Ground state of a quantum graph with one independent loop and seven Dirichlet ends

The wires are AB, BC, BD, CE, DG, EF, GH, GI, GJ, HL, IL, JK, CO, DO, EO, HO, IO, JO, LO of length 1. On each, the Hamiltonian is −d²/dx². At an end marked O, ψ = 0. At the vertices A to L, ψ is continuous and its outgoing slopes add up to zero. Bound the lowest level λ₁.

Bounds are rounded outwards (lower ones down, upper ones up), and the tabulated energies are rounded up. Gaps come from the printed bounds.

The total length is 19, and cutting AB, EF or JK would isolate a part from O, so rearrangement onto an interval with one free end gives λ₁ ≥ π²/1444 ≥ 0.00683.

The torsion function w solves −w″ = 1. Its vertex values, named after the vertices, obey Σ(own − neighbour's)/ℓ = Σℓ/2, summed over a vertex's wires, of lengths ℓ:

2A − 2B = 1
−2A + 6B − 2C − 2D = 3
−2B + 6C − 2E = 3
−2B + 6D − 2G = 3
−2C + 6E − 2F = 3
−2E + 2F = 1
−D + 4G − H − I − J = 2
−2G + 6H − 2L = 3
−2G + 6I − 2L = 3
−2G + 6J − 2K = 3
−2J + 2K = 1
−2H − 2I + 6L = 3

So (A, B, C, D, E, F, G, H, I, J, K, L) = (1572, 1375, 944, 1018, 866, 1063, 1088, 804, 804, 938, 1135, 733)/394.

wire | ℓ | w, with x from the first end | maximum | ∫w | ∫w²
AB | 1 | 786/197 − x²/2 | 3.990 at A | 3.82318 | 14.64
BC | 1 | 1375/394 − 117x/197 − x²/2 | 3.490 at B | 3.02623 | 9.26
BD | 1 | 1375/394 − 80x/197 − x²/2 | 3.490 at B | 3.12014 | 9.81
CE | 1 | 472/197 + 119x/394 − x²/2 | 2.442 at x = 119/394 | 2.38029 | 5.67
DG | 1 | 509/197 + 267x/394 − x²/2 | 2.813 at x = 267/394 | 2.75592 | 7.60
EF | 1 | 433/197 + x − x²/2 | 2.698 at F | 2.53130 | 6.43
GH | 1 | 544/197 − 87x/394 − x²/2 | 2.761 at G | 2.48435 | 6.22
GI | 1 | 544/197 − 87x/394 − x²/2 | 2.761 at G | 2.48435 | 6.22
GJ | 1 | 544/197 + 47x/394 − x²/2 | 2.769 at x = 47/394 | 2.65440 | 7.06
HL | 1 | 402/197 + 63x/197 − x²/2 | 2.092 at x = 63/197 | 2.03384 | 4.14
IL | 1 | 402/197 + 63x/197 − x²/2 | 2.092 at x = 63/197 | 2.03384 | 4.14
JK | 1 | 469/197 + x − x²/2 | 2.881 at K | 2.71404 | 7.39
CO | 1 | 472/197 − 747x/394 − x²/2 | 2.396 at C | 1.28130 | 2.12
DO | 1 | 509/197 − 821x/394 − x²/2 | 2.584 at D | 1.37521 | 2.45
EO | 1 | 433/197 − 669x/394 − x²/2 | 2.198 at E | 1.18232 | 1.80
HO | 1 | 402/197 − 607x/394 − x²/2 | 2.041 at H | 1.10364 | 1.57
IO | 1 | 402/197 − 607x/394 − x²/2 | 2.041 at I | 1.10364 | 1.57
JO | 1 | 469/197 − 741x/394 − x²/2 | 2.381 at J | 1.27369 | 2.10
LO | 1 | 733/394 − 268x/197 − x²/2 | 1.860 at L | 1.01354 | 1.32

For a positive function, the least value of −w″/w is a lower bound (Barta), so λ₁ ≥ 1/max w ≥ 0.2506. As a trial state, w gives λ₁ ≤ ∫w/∫w² ≈ 40.38/101.5, at most 0.3979.

A bound on λ₂ comes from the trace of the Green function. Between vertices it is the inverse R of the conductance matrix, and 591R has the lower triangle

A: 1076
B: 485 485
C: 194 194 314
D: 185 185 74 296
E: 97 97 157 37 374
F: 97 97 157 37 374 965
G: 70 70 28 112 14 14 266
H: 30 30 12 48 6 6 114 274
I: 30 30 12 48 6 6 114 77 274
J: 35 35 14 56 7 7 133 57 57 362
K: 35 35 14 56 7 7 133 57 57 362 953
L: 20 20 8 32 4 4 76 117 117 38 38 275

Setting ψ = 0 at all vertices lowers no level, and reduces Σ1/λₙ by T = Σℓ(Rᵤᵤ + Rᵤᵥ + Rᵥᵥ)/3 = (2046 + 993 + 966 + 845 + 674 + 1713 + 654 + 654 + 761 + 666 + 666 + 1677 + 314 + 296 + 374 + 274 + 274 + 362 + 275)/1773 = 4828/591. It leaves the lowest levels π² and π². So 1/λ₁ ≤ T + 1/π², or λ₁ ≥ 0.1209, and 1/λ₂ ≤ T + 2/π² − 1/0.3979, or λ₂ ≥ 0.17. That fails to clear 0.3979.

Grounding one more vertex (ψ = 0 there) gives a lowest level of at most λ₂. The new torsion function peaks at 2.751 for A, 2.629 for B, 2.774 for C, 2.392 for D, 3.420 for E, 3.719 for F, 62/19 for G, 3.766 for H, 3.766 for I, 3.760 for J, 3.884 for K and 3.855 for L. With D grounded it has A = 19/8, B = 15/8, C = 7/4, E = 15/8, F = 19/8, G = 66/37, H = 60/37, I = 60/37, J = 70/37, K = 177/74, L = 117/74 and peaks at K, so Barta gives λ₂ ≥ 0.418.

With more digits, the energy of w is 40.3752/101.483 ≈ 0.39785, and its variance is 19/101.483 − 0.39785² ≈ 0.02894. Temple's bound is 0.39785 − 0.02894/(0.418 − 0.39785), which leaves nothing. Each further step solves −v″ = w and replaces w by v. The table gives its energy and variance, and Temple's bound both with λ₂ ≥ 0.418 and with λ₂ ≥ 0.565, which an exact count of levels proves.

step | upper | variance | lower, with 0.418 | with 0.565 | smaller gap/upper | time so far
1 | 0.3979 | 0.02894 | no bound | 0.2247 | 44% | <1 ms
2 | 0.3842 | 0.001557 | 0.3381 | 0.3755 | 2.3% | 3 ms
3 | 0.38078 | 0.00046 | 0.3684 | 0.3782 | 0.68% | 5 ms
4 | 0.37962 | 0.000167 | 0.37526 | 0.37871 | 0.24% | 7 ms

With the bound on λ₂ at 1.49 times the last energy, this converges slowly. On a wire of length ℓ, a solution of energy k² is fixed by its end values, which allows an exact count. The number of levels below k² is Σ⌊kℓ/π⌋ plus the number of negative Gaussian pivots of the vertex matrix with diagonal Σ cot kℓ and off-diagonals −1/sin kℓ.

Here every kℓ is below π, so only the pivots count.

k | pivots, A to L | count
0.6154 | 1.41, 2.12, 2.83, 2.12, 2.83, 0.354, 3.54, 3.40, 3.18, 2.83, 0.354, 0.013 | 0
0.6155 | 1.41, 2.12, 2.83, 2.12, 2.83, 0.353, 3.53, 3.39, 3.18, 2.83, 0.353, −0.0034 | 1

The count alone gives 0.37871 ≤ λ₁ ≤ 0.37885.